Bottom of the lowest band, from local energies, in a rectangular lattice with plane group p2mg

A particle in the infinite continuum has H = −∇² + V, where

V = −C₁ + C₂
C₁ = cos y
C₂ = sin x sin 2y

The coordinates are the phases bᵢ·r of the cell's reciprocal basis, so ∇² = ∂x² + 0.75∂y², with energies in units of ħ²b₁²/2m. Reciprocal vectors G = (h, j) have integer entries, and |G|² = h² + 0.75j². Bound the least energy E₀, which is measured from V's mean.

Bounds are rounded outwards (lower ones down, upper ones up). Percentages come from the printed numbers.

Term by term V ≥ −(1×1 + 1×1) = −2, and subdividing the cell proves V ≥ v = −1.77. To improve on E₀ ≥ −1.77, write H = (∇ + ∇S)†·(∇ + ∇S) + ε, with S real and periodic. Here ε = V + ∇²S − |∇S|² is the local energy of exp(−S). The first term is nonnegative and annihilates exp(−S), so min ε ≤ E₀ ≤ max ε (Barta).

Build S from C₁ and C₂. Each symmetrized wave C below has −∇²C = tC, so its coefficient in ∇Cᵢ·∇Cⱼ is that in CᵢCⱼ times (tᵢ + tⱼ − t)/2.

wave | t | size at most
C₁ | 0.75 | 1
C₂ | 4 | 1
C₃ = sin x sin y | 1.75 | 1
C₄ = cos 2y | 3 | 1
C₅ = cos 2x | 4 | 1
C₆ = sin x sin 3y | 7.75 | 1
C₇ = cos 4y | 12 | 1
C₈ = cos 2x cos 4y | 16 | 1

C₁² = 1/2 + (1/2) C₄, so |∇C₁|² = 3/8 − (3/8) C₄
C₁C₂ = (1/2) C₃ + (1/2) C₆, so ∇C₁·∇C₂ = (3/4) C₃ − (3/4) C₆
C₂² = 1/4 − (1/4) C₅ − (1/4) C₇ + (1/4) C₈, so |∇C₂|² = 1 − (1/2) C₅ + (1/2) C₇ − C₈

For S = s₁C₁ + s₂C₂, ε has mean −0.375 s₁² − s₂², and its terms include C₁ times −1 − 0.75 s₁ and C₂ times 1 − 4 s₂.

The coefficients −4/3 and 0.25 would make ∇²S cancel V. Tuned for a term-by-term estimate, S = 0.25 C₂ gives
ε = −0.0625 − C₁ + 0.03125 C₅ − 0.03125 C₇ + 0.0625 C₈.
The waves add up to at most 1.1250 in size, so E₀ ≥ −1.188.

Tuned for the true minimum, S = −0.48 C₁ + 0.21 C₂ gives
ε = −0.1305 − 0.64 C₁ + 0.16 C₂ + 0.1512 C₃ + 0.0864 C₄ + 0.02205 C₅ − 0.1512 C₆ − 0.02205 C₇ + 0.0441 C₈.
At (π/2, 0), ε ≈ −0.772, and subdivision proves −0.773 ≤ ε ≤ 0.70 everywhere.

Since min ε is concave in S, it can be maximized numerically, and then proved by subdivision. The listed waves join S in order of their terms' sizes in the last ε above. The shortfall is measured from the upper end of −0.517729 ≤ E₀ ≤ −0.517728, which Ritz's method and a Schur complement give in 469 fully symmetric functions (the ground state is positive, so it has that symmetry).

waves in S | rounded coefficients of C₁, C₂ | E₀ ≥ | relative shortfall | time
C₁ and C₂ | −0.48, 0.21 | −0.772 | 49% | 13 ms
+ C₃, C₆ | −0.74, 0.20 | −0.622 | 20% | 22 ms
+ C₄, C₅, C₇, C₈ | −0.92, 0.18 | −0.561 | 8.4% | 33 ms
+ 8 more from the previous row's ε | −1.1, 0.19 | −0.5252 | 1.4% | 87 ms
+ 16 more from the previous row's ε | −1.1, 0.19 | −0.51830 | 0.11% | 0.4 s

Second-order perturbation theory gives −1²×(1/2)/0.75 − 1²×(1/4)/4 ≈ −0.7292, which is provably too low, by about 41% of |E₀|.

Scale V by λ, and compare the first row's bound and relative shortfall with those of the Schur complement on the 6 functions of least t, which lowers λV among the rest to a floor proved afresh for each λ. Barta's bounds use the unrounded coefficients.

λ | E₀ at most | floor of λV | rounded coefficients in S | Barta | Schur
0.25 | −0.0438751 | −0.441 | −0.22, 0.062 | −0.1005 (129%) | −0.0438793 (0.0096%)
1 | −0.517728 | −1.77 | −0.48, 0.21 | −0.772 (49%) | −0.5197 (0.38%)
4 | −3.73 | −7.05 | −0.89, 0.57 | −4.52 (21%) | −4.23 (13%)
16 | −20.6 | −28.2 | −1.7, 1.3 | −22.4 (8.7%) | −29.4 (43%)

Barta's bound is the higher only at λ = 16.